Ground-state bootstrap of a soft mode with three components

On the whole of ℝ³, with ħ = 1, H = ½(p_x² + p_y² + p_z²) + V and
  V = −(x² + y² + z²) + 0.25(x² + y² + z²)² − 0.5(x²y² + x²z² + y²z²) + 0.25(x² + y² + z²)³ + 3(xy + yz + xz) − 3xyz.
Bound the ground energy E₀ on both sides.

Bounds, including derived ones, are rounded outwards (lower ones down, upper ones up). Widths and growth factors come from the printed numbers.

Expanded, V = 0.25x⁶ + 0.75x⁴y² + 0.75x⁴z² + 0.75x²y⁴ + 1.5x²y²z² + 0.75x²z⁴ + 0.25y⁶ + 0.75y⁴z² + 0.75y²z⁴ + 0.25z⁶ + 0.25x⁴ + 0.25y⁴ + 0.25z⁴ − 3xyz − x² + 3xy + 3xz − y² + 3yz − z². The ground state is invariant under (y, z) → (z, y) and (x, y) → (y, x). The partial derivatives of V are
  V_x = 1.5x⁵ + 3x³y² + 3x³z² + 1.5xy⁴ + 3xy²z² + 1.5xz⁴ + x³ − 3yz − 2x + 3y + 3z
  V_y = 1.5x⁴y + 3x²y³ + 3x²yz² + 1.5y⁵ + 3y³z² + 1.5yz⁴ + y³ − 3xz + 3x − 2y + 3z
  V_z = 1.5x⁴z + 3x²y²z + 3x²z³ + 1.5y⁴z + 3y²z³ + 1.5z⁵ + z³ − 3xy + 3x + 3y − 2z
Stationarity, ⟨[H, O]⟩ = 0, gives
  O = xp_x: ⟨p_x²⟩ = 1.5⟨x⁶⟩ + 3⟨x⁴y²⟩ + 3⟨x⁴z²⟩ + 1.5⟨x²y⁴⟩ + 3⟨x²y²z²⟩ + 1.5⟨x²z⁴⟩ + ⟨x⁴⟩ − 3⟨xyz⟩ − 2⟨x²⟩ + 3⟨xy⟩ + 3⟨xz⟩
  O = p_x: 1.5⟨x⁵⟩ + 3⟨x³y²⟩ + 3⟨x³z²⟩ + 1.5⟨xy⁴⟩ + 3⟨xy²z²⟩ + 1.5⟨xz⁴⟩ + ⟨x³⟩ − 3⟨yz⟩ − 2⟨x⟩ + 3⟨y⟩ + 3⟨z⟩ = 0
So E₀ = ⟨ε⟩, with ε = x⁶ + 3x⁴y² + 3x⁴z² + 3x²y⁴ + 6x²y²z² + 3x²z⁴ + y⁶ + 3y⁴z² + 3y²z⁴ + z⁶ + 0.75x⁴ + 0.75y⁴ + 0.75z⁴ − 7.5xyz − 2x² + 6xy + 6xz − 2y² + 6yz − 2z².

Every state has ⟨O†O⟩ ≥ 0, and the ground state also has ⟨O†[H, O]⟩ ≥ 0, as O cannot lower its energy.

Give weight 1 to x, y and z and weight 3 to each momentum. Both conditions, for all O up to a total weight, and stationarity, for products of two such O, form a semidefinite program in the moments. Its least and greatest ⟨H⟩ bound E₀, and its duals are checked exactly. The width between the bounds is relative to the zero-point energy, E₀ − min V ≈ 4.31.

constraints | free moments | lower | upper | width | seconds
⟨V⟩ with position moments only | 22 | −3.8879 | none | — | 0.03
weight 3, without ⟨O†[H, O]⟩ ≥ 0 | 21 | −0.23 | none | — | 0.06
weight 3 (23 operators) | 28 | −0.23 | 1.45 | 0.39 | 0.1
weight 4 (47 operators) | 62 | 0.357 | 0.78 | 0.098 | 0.7
weight 5 (86 operators) | 114 | 0.409 | 0.64 | 0.054 | 4
weight 6 (150 operators) | 183 | 0.41973 | 0.4288 | 0.0021 | 39

Trial states give E₀ ≤ 0.97 (Hartree product) and E₀ ≤ 0.41986 (24 oscillator states a variable). The bootstrap's upper bound passes the first at weight 4.

With constraints left out at weight 4, each bound's distance from the opposite end of the best interval, [0.41973, 0.41986], grows by the factor in brackets:

restriction | lower | upper
momenta appear in no product | 0.29 (×2.1) | 1.39 (×2.7)
no O above weight 3 mixes variables | 0.14 (×4.5) | 1.40 (×2.7)
no O above weight 3 mixes three variables | 0.341 (×1.3) | 0.84 (×1.2)
⟨O†O⟩ only without momenta | −3.25 (×58) | 1.44 (×2.8)
⟨O†[H, O]⟩ ≥ 0 only to weight 3, stationarity kept | 0.327 (×1.5) | 0.83 (×1.1)

The same constraints bound other means. The further columns are uncertified.

mean of | certified at weight 4 | a loose optimum at weight 3, without ⟨O†[H, O]⟩ ≥ 0 | Hartree product state
x | [−0.056, −0.024] | −0.071 | −0.38
x² | [0.37, 0.52] | 0.57 | 0.36
xy | [−0.179, −0.097] | −0.21 | 0.14
x⁴ | [0.35, 0.54] | 0.55 | 0.31
p_x² | [0.92, 1.41] | 1.21 | 1.21

The covariance of x and y is in [−0.183, −0.097], so they are anticorrelated. O = y − z − 0.22xy + 0.22xz + 0.1y² − 0.1z² − 0.12x²y + 0.12x²z + 0.13xy² − 0.13xz² has zero mean, ⟨O[H, O]⟩ ≤ 0.9596 and ⟨O²⟩ ≥ 0.8842, so E₁ − E₀ ≤ 1.086 (diagonalization gives 0.741). The variance of x is at least 0.366, so the dipole sum rule makes its polarizability at least 4 × 0.366² ≥ 0.535.